Two-sided bounds on the ionization energies of H₃CAl

H₃CAl has C–Al in that order along the threefold axis z, and one H in the yz plane. It has C–H = 1.11 Å, C–Al = 2.00 Å and ∠HCAl = 112°. Ĥ is the Coulomb Hamiltonian of 10 electrons (12 more are frozen) in 8 orbitals: 5a₁² 2e⁴ 6a₁² 7a₁² of Hartree–Fock (RHF) in cc-pVDZ, and the lowest 3 of the 6 virtual combinations closest to the STO-3G space. Its rounded integrals define a finite-basis problem, not the continuum one. Energies are in eV, with totals counted from E(RHF) = −281.503 Eh. The Fock levels are 5a₁ −24.69 (54% on C), 2e −14.34 (51% on C), 6a₁ −12.81, 7a₁ −7.55 (77% on Al), 3e 5.33 (98% on Al) and 8a₁ 13.40 (69% on Al). Percentages are uncertified weights of orbitals on sets of like atoms and, below, of vectors in excitations i → a of the RHF determinant (only the largest are listed).

ψ is the lowest of 616 ¹A′ states (in Cs). Bound the vertical ionization energies I₁ ≤ I₂ ≤ …, counted within each symmetry, to ²A′ and ²A″ states of H₃CAl⁺ in the same orbitals, with trial spaces of up to n + 1 holes and n particles (1h, 2h1p, …) and sharp floors under higher levels. Bounds are rounded outwards. Widths are taken from the printed bounds; other table entries, intermediate steps and diagnostics use unrounded values.

As exceptions, the intervals for I + ε and comparisons between bounds come from the printed numbers. In the tables, the Ritz value θ₁ is an upper bound, and so is rounded up.

A converged Temple bound fixes ψ's energy at −0.7518. Counted from there, Ritz values θ_j are upper bounds on I_j. Let W be the Gram matrix of their residuals, with W₁₁ = σ₁². Let β_m be level m + 1, rounded down after an untimed diagonalization and proved by a Cholesky factorization, so that I_(m+1) ≥ β_m. If θ_m < β_m, the eigenvalues of the m×m matrix θ_j δ_jk − W_jk/√((β_m − θ_j)(β_m − θ_k)) are lower bounds on I₁ to I_m (Lehmann; Temple for m = 1).

²A′ has 1204 states, beginning with 96% 7a₁ hole, 89% 6a₁ hole, 90% 7a₁² → 3e and 92% 2e hole, and β₁ = 12.33, β₂ = 12.44 and β₃ = 13.59. The bare 7a₁ hole has θ = 7.546 + 0.752, and 38% of its variance is from 2h1p terms; its largest part is 22% 6a₁ 7a₁ → 8a₁. At 4h3p, θ₁ = 7.518, θ₂ = 12.331, W₁₁ = 0.03549, W₂₂ = 0.05297 and |W₁₂| = 0.02508. Temple gives I₁ ≥ 7.518 − 0.03549/(12.33 − 7.518) ≈ 7.51. For m = 2 the diagonal is 7.518 − 0.03549/4.922 = 7.51 and 12.331 − 0.05297/0.109 = 11.85, and the coupling 0.02508/√(4.922×0.109) = 0.0342, so I₁ ≥ 7.51 and I₂ ≥ 11.84.
space | size | ms | θ₁ | σ₁ | I₁ ≥ (m = 1) | I₁ ≥ (m = 2) | I₁ ≥ (m = 3) | I₂ without β₁
1h | 4 | 9 | 8.30 | 4.23 | 3.85 | – | – | ≤ 13.57
2h1p | 46 | 10 | 7.97 | 3.52 | 5.12 | – | −4.66 | [−0.72, 12.86]
3h2p | 246 | 16 | 7.526 | 0.573 | 7.456 | 1.332 | 7.175 | [7.54, 12.36]
4h3p | 654 | 92 | 7.5184 | 0.188 | 7.5109 | 7.5108 | 7.5124 | [12.288, 12.331]
5h4p | 1034 | 240 | 7.5179 | 0.0215 | 7.5177 | 7.5177 | 7.5177 | [12.3294, 12.3302]
At 3h2p, m = 2 is 88 times looser than Temple.

²A″ has 1148 states, beginning with 90% 7a₁² → 3e, 92% 2e hole, 85% 2e 7a₁ → 3e and 86% 2e 7a₁ → 3e, and β₁ = 13.59, β₂ = 17.55 and β₃ = 17.60. The bare 2e hole has θ = 14.344 + 0.752, and 45% of its variance is from 2h1p terms; its largest part is 23% 2e 7a₁ → 8a₁. At 3h2p, Temple gives I₁ ≥ 12.592 − 2.325²/(13.59 − 12.592) ≈ 7.17.
space | size | ms | θ₁ | σ₁ | I₁ ≥ (m = 1) | I₁ ≥ (m = 2) | I₁ ≥ (m = 3) | I₂ without β₁
1h | 1 | 2 | 15.10 | 5.75 | – | – | – | –
2h1p | 34 | 6 | 12.88 | 3.54 | −4.66 | 9.89 | – | [10.21, 14.30]
3h2p | 224 | 11 | 12.60 | 2.33 | 7.17 | 11.49 | – | [13.15, 13.65]
4h3p | 626 | 56 | 12.442 | 0.238 | 12.392 | 12.430 | 11.448 | [13.538, 13.602]
5h4p | 993 | 170 | 12.4409 | 0.0709 | 12.4364 | 12.4398 | 12.4398 | [13.5954, 13.5967]
6h5p | 1132 | 260 | 12.4408 | 0.00498 | 12.4407 | 12.4407 | 12.4407 | [13.5965, 13.5966]
At 2h1p, m = 2 is 5.9 times as tight as Temple. At 4h3p, m = 3 is 20 times looser than Temple.

The best bounds, including those from β, compare with Koopmans' theorem (ε is the Fock level, as rounded) as follows, for the distinct tabulated levels enclosed to within 2 eV:
state | largest part | I | width/I | Koopmans' −ε | I + ε
1 ²A′ | 96% 7a₁ hole | [7.5177, 7.5179] | 0.0027% | 7.55 | [−0.0323, −0.0321]
2 ²A′ | 89% 6a₁ hole | [12.33, 12.3302] | 0.0016% | 12.81 | [−0.4800, −0.4798]
1 ²A″ | 90% 7a₁² → 3e | [12.4407, 12.4408] | 0.00080% | – | –
2 ²A″ | 92% 2e hole | [13.5965, 13.5966] | 0.00074% | 14.34 | [−0.7435, −0.7434]